7 repelling beads joined by 9 springs

Classical beads a to g move in a plane. Each of the springs ab, ae, bc, bf, cd, de, df, ef, fg has the energy r²/2, and each of the 21 pairs of beads adds 1/r², r being their distance. Springs can cross. Enclose the lowest energy E₀.

Bounds are rounded outwards (lower ones down, upper ones up), the best c down, and energies in other dimensions up. Unless stated otherwise, gaps come from the printed bounds, and shares of the gap are rounded so that they add up.

For any w > 0, 1/r² ≥ m(w) − wr²/2 with m = √(2w), and equality at w = 2/r⁴. Giving each pair a weight w leaves Σ m(w) plus a quadratic form in the positions, with the matrix Ω = L − L(w), where L is the springs' graph Laplacian and L(w) that of the weights. So Ω ⪰ 0 proves E₀ ≥ Σ m(w).

Equal weights. The degrees are 2, 3, 2, 3, 3, 4, 1, and det(λ − L) = λ(λ² − 6λ + 7)(λ⁴ − 12λ³ + 48λ² − 74λ + 35). Its lowest nonzero root, 0.8458, must cover the eigenvalue 7w of L(w), so w = 0.1208 (rounded down) and E₀ ≥ 10.32.

Paths. There are 9, 10, 2 pairs at graph distances D = 1, 2, 3. Try w = c/D⁴. By Cauchy–Schwarz a pair's r² is at most D times the sum of r² along a shortest path, so it loads each spring there by c/D³, shared equally among such paths. The loads, divided by c, are
fg: 1 + 3/8 + 2/27 = 1.4491
bf: 1 + 3/8 + 1/27 = 1.412
ab ae bc cd df ef: 1 + 2/8 + (1/2)/27 = 1.2685
de: 1 + 2/8 = 1.25
Loads up to 1 keep Ω ⪰ 0, so c ≈ 0.6901. The unrounded c gives m ≈ 1.1748, 0.2937, 0.1305 and E₀ ≥ 13.77. Testing Ω directly allows c = 0.7687, for 14.53.

Free weights. E is convex in the Gram matrix of the beads, so its minimum in 6 dimensions is easy to find, and its unrounded distances give the best w, here rounded down.
pairs | D | r | w | m | r in 2D
ab bc | 1 | 1.318 | 0.663 | 1.1515 | 1.26
ae cd | 1 | 1.311 | 0.677 | 1.1636 | 1.26
bf | 1 | 1.393 | 0.531 | 1.0305 | 1.78
de | 1 | 1.286 | 0.732 | 1.2100 | 1.62
df ef | 1 | 1.281 | 0.743 | 1.2190 | 1.08
fg | 1 | 1.337 | 0.624 | 1.1171 | 1.34
ac | 2 | 2.253 | 0.0776 | 0.3940 | 2.52
ad ce | 2 | 2.148 | 0.0939 | 0.4334 | 2.38
af cf | 2 | 1.912 | 0.149 | 0.5459 | 2.27
bd be | 2 | 1.710 | 0.233 | 0.6826 | 1.34
bg | 2 | 2.527 | 0.049 | 0.3130 | 3.12
dg eg | 2 | 2.430 | 0.0573 | 0.3385 | 2.21
ag cg | 3 | 3.062 | 0.0227 | 0.2131 | 3.47
Ω has the diagonal 0.317, 0.628, 0.317, 0.464, 0.464, 1.061, 0.167, and exact elimination finds only the positive pivots 0.317, 0.270, 0.06, 0.007, 0.007, 0.004. So E₀ ≥ 15.55. Weights of 14 digits (<0.01 s) give 15.56, and with the best of 150 descents in 2D,
15.56 ≤ E₀ ≤ 16.32.

Relative to the upper bound, the gap is 37% with equal weights, 16% with paths, 11% with the best c and 4.7% with free weights. The relaxed optimum spans 3 dimensions (numerically), with Σx² = 6.14, 3.36, 1.92 along its principal axes. The trial has Σx² = 8.58, 4.49. Of the gap, from unrounded values, 2.4% is the quadratic form Ω, and the tangents lose 97.6%, led by the rows of bd (22.0%), df (18.5%) and de (17.9%). The best energies found in 1D (23.73) and in 3D (15.57) obey the same bound.